Extinction rate of a population with infection and drift

Each site of an infinite chain is empty (0) or holds a particle (1). Strings of adjacent sites change as follows:
1 → 0 at rate 1
10 → 11 and 01 → 11 at rate 0.25 each
01 → 10 at rate 2
Bound the gap α above the empty state: the supremum of the rates at which the mean particle number decays exponentially from every finite start.

Bounds are rounded outwards (lower ones down, upper ones up). Percentages come from the printed bounds.

Let [w] count the occurrences of a pattern w, with * for any site, and let a prime denote the expected rate of change. Empty sites can be eliminated, as in [10] = [1] − [11]. Then
[1]′ = −0.5[1] − 0.5[11]
[11]′ = 0.5[1] − 4.5[11] + 2.5[1*1] − 0.5[111]
[1*1]′ = 2.5[11] − 6[1*1] − 0.5[111] + 2.5[1**1] − 2.25[1*11] + 1.75[11*1]
[111]′ = 0.5[11] + 0.5[1*1] − 6[111] + 0.25[1*11] + 2.25[11*1] − 0.5[1111]

Lower bounds. These equations need not close. It is enough to find a combination F, at least a multiple of the particle number, with F′ ≤ −γF in every finite configuration; then α ≥ γ.
- F = [1] has F′ = −0.5[1] − 0.5[11]. On the configurations 1, 11, 101, 111, 1001, 1011, 1101, 1111, −F′/F is 0.50, 0.75, 0.50, 0.83, 0.50, 0.67, 0.67, 0.88. In general −F′ − 0.5F = 0.5[11] ≥ 0, so α ≥ 0.5.
- F = 8[1] − [11] = 7[1] + [01] has F′ = −4.5[1] + 0.5[11] − 2.5[1*1] + 0.5[111]. On the configurations 1, 11, 101, 111, 1001, 1011, 1101, 1111, −F′/F is 0.56, 0.57, 0.72, 0.66, 0.56, 0.67, 0.67, 0.71. In general −F′ − 0.56F = 0.02[1] + 0.06[11] + 2.5[101] + 2[111] ≥ 0, so α ≥ 0.56.
- F = 30[1] − 5[11] − 2[1*1] + [111] = 24[1] + 4[01] + 2[001] + [011] has F′ = −17.5[1] + 3[11] − 2.5[111] − 5[1**1] + 4.75[1*11] − 1.25[11*1] − 0.5[1111]. On the configurations 1, 11, 101, 111, 1001, 1011, 1101, 1111, −F′/F is 0.58, 0.58, 0.60, 0.62, 0.67, 0.60, 0.67, 0.66. In general −F′ − 0.58F = 0.05[1] + 1.21[101] + 3.03[111] + 0.05[0010] + 5[1001] + 0.2[1011] + 6.25[1101] + 2[1111] ≥ 0, so α ≥ 0.58.

Upper bounds. Ending the process once its particles span more than 3 sites only speeds the decay. The shapes 1, 11, 101, 111 then have the generator G = [[−1.5,0.5,0,0], [2,−4.5,2,0.5], [2,2,−7,0.5], [0,2,1,−5.5]]. The vector f = (15, 16, 11, 9) has −Gf = (14.5, 15.5, 10.5, 6.5) ≤ 0.969f, so α ≤ 0.969. Widths 2, 4, 6, 9, 12 with f optimized give 1.20, 0.826, 0.692, 0.625, 0.6069 (the last in 4 s).

An F with F′ ≥ −γF likewise gives α ≤ γ. Linear programs over the patterns up to each length, verified in integers, give:
length | α ≥ | α ≤ | seconds
1 | 0.500 | 1.00 | 0.2
2 | 0.563 | 0.863 | 0.2
3 | 0.587 | 0.740 | 0.2
4 | 0.595 | 0.679 | 0.2
5 | 0.5983 | 0.646 | 0.3
6 | 0.5994 | 0.628 | 0.4
8 | 0.5999 | 0.611 | 4

So 0.5999 ≤ α ≤ 0.6069, a width of 1.2% of the upper bound. Counts of single sites reach 82% of the upper bound.